Quantum Max Cut on a graph with 13 vertices and 18 edges

On 13 qubits, hᵢⱼ = (1 − SWAPᵢⱼ)/2 projects on a singlet. Bound the top eigenvalue λ of Σ hᵢⱼ over the 18 edges 1–2, 1–10, 2–3, 3–4, 4–5, 5–6, 5–7, 5–12, 6–7, 6–9, 7–8, 8–9, 8–10, 9–10, 10–11, 11–12, 11–13, 12–13.

Bounds are rounded outwards (lower ones down, upper ones up). Percentages come from the printed bounds, and the share of λ that the matching achieves is rounded down.

Any state's score bounds λ from below. A maximum cut, {1,3,5,8,9,11,13} | {2,4,6,7,10,12}, misses 6–7, 8–9, 11–13, and scores 15/2 as a product state. Singlets on the matching 1–10, 3–4, 5–12, 6–9, 7–8, 11–13 leave 1/4 on the other edges, and score 6 + 12/4 = 9.

From above, a star of d edges has Σh ≤ (d+1)/2, so the positive parts of 2⟨h⟩ − 1 form a fractional matching. Its dual, yᵢ + yⱼ ≥ 1 with y = 1/2 on every vertex, gives λ ≤ (18 + 6.5)/2 = 12.25.

Squares of Hermitian operators are nonnegative, and expand by h² = h and {hᵢⱼ, hᵢₖ} = (hᵢⱼ + hᵢₖ − hⱼₖ)/2. Images are under the 4 symmetries generated by (6 7)(8 9) and (1 4)(2 3)(5 10)(6 8)(7 9)(11 12).
  (5 − 4h₁,₂ − 2h₁,₁₀)² = 25 − 20h₁,₂ − 12h₁,₁₀ − 4h₂,₁₀, weight 5, 2 images
  (4 − 3h₁,₂ − 2h₂,₃)² = 16 − 12h₁,₂ − 9h₂,₃ − 3h₁,₃, weight 16, 2 images
  (5 − 2h₅,₆ − 3(h₆,₇ + h₆,₉))² = 25 − 10h₅,₆ − 13.5(h₆,₇ + h₆,₉) − 3(h₅,₇ + h₅,₉) − 4.5h₇,₉, weight 6, 4 images
  (6 − 2h₅,₆ − 3h₆,₇ − 4h₆,₉)² = 36 − 13h₅,₆ − 18h₆,₇ − 22h₆,₉ − 3h₅,₇ − 4h₅,₉ − 6h₇,₉, weight 3, 4 images
  (7 − 3h₁,₁₀ − 2(h₈,₁₀ + h₉,₁₀) − 4h₁₀,₁₁)² = 49 − 21h₁,₁₀ − 15(h₈,₁₀ + h₉,₁₀) − 26h₁₀,₁₁ − 3(h₁,₈ + h₁,₉) − 6h₁,₁₁ − 2h₈,₉ − 4(h₈,₁₁ + h₉,₁₁), weight 11, 2 images
  (3 − 2(h₁₁,₁₂ + h₁₁,₁₃ + h₁₂,₁₃))² = 9 − 6(h₁₁,₁₂ + h₁₁,₁₃ + h₁₂,₁₃), weight 49
The weighted sum is ≥ 0, with constant 2×5×25 + 2×16×16 + 4×6×25 + 4×3×36 + 2×11×49 + 49×9 = 3313. Dropping non-edges, each coefficient of −h should reach 292:
  1–2, 3–4: 5×20 + 16×12 = 292
  1–10, 4–5: 5×12 + 11×21 = 291, short by 1 each
  2–3: 2×16×9 = 288, short by 4
  5–6, 5–7, 8–10, 9–10: 6×10 + 6×3 + 3×13 + 3×3 + 11×15 = 291, short by 1 each
  5–12, 10–11: 11×26 = 286, short by 6 each
  6–7, 8–9: 2×6×13.5 + 2×3×18 + 11×2 = 292
  6–9, 7–8: 2×6×13.5 + 2×3×22 = 294
  11–12: 49×6 = 294
  11–13, 12–13: 49×6 = 294
Since h ≤ 1, λ ≤ (3313 + 22)/292 < 11.4213.

Diagonalization certifies 10.4685 ≤ λ ≤ 10.4686. Measured from the lower end, the stars are 17% off and these squares 9.1%. At level k of a hierarchy, a semidefinite program finds the best sum of squares of degree-k polynomials in Paulis or swaps:
  Pauli level 1 (32 moments): λ ≤ 14.5503, 39% off
  swap level 1 (704 moments, 0.2 s): λ ≤ 10.7900, 3.1% off
  Pauli level 2 (704 moments, 0.5 s): λ ≤ 10.6101, 1.4% off
  swap level 1 plus products of two edges (2352 moments, 5 s): λ ≤ 10.4793, 0.10% off

Uncertified ⟨h⟩ at swap level 1 (in brackets, the top eigenstate), for one edge of each symmetry class: 0.81 (0.79) on 1–2, 0.61 (0.60) on 1–10, 0.61 (0.61) on 2–3, 0.41 (0.36) on 5–6, 0.74 (0.73) on 5–12, 0.54 (0.58) on 6–7, 0.82 (0.82) on 6–9, 0.39 (0.54) on 11–12, 0.55 (0.42) on 11–13. The relaxation puts 24.210 on the 78 pairs within {1…13}, where a total spin ≥ 1/2 allows (13 − 1)(13 + 3)/8 = 24. That constraint alone gives 10.7708, closing 6% of the gap.

Total spin 13/2 scores 0. For each lower total spin S, the top eigenvalue, and its bound from swap level 1 with ⟨hS²⟩ = S(S+1)⟨h⟩ imposed:
  S = 11/2, irrep [12,1], dimension 13 − 1 = 12: 2.830; bound 2.884
  S = 9/2, irrep [11,2], dimension 78 − 13 = 65: 5.431; bound 5.615
  S = 7/2, irrep [10,3], dimension 286 − 78 = 208: 7.102; bound 7.661
  S = 5/2, irrep [9,4], dimension 715 − 286 = 429: 8.716; bound 9.216
  S = 3/2, irrep [8,5], dimension 1287 − 715 = 572: 9.776; bound 10.267
  S = 1/2, irrep [7,6], dimension 1716 − 1287 = 429: 10.469; bound 10.769
Only S = 1/2 has a bound reaching λ.

By the printed squares alone, the matching achieves 9/11.4213 ≥ 78.8% of λ.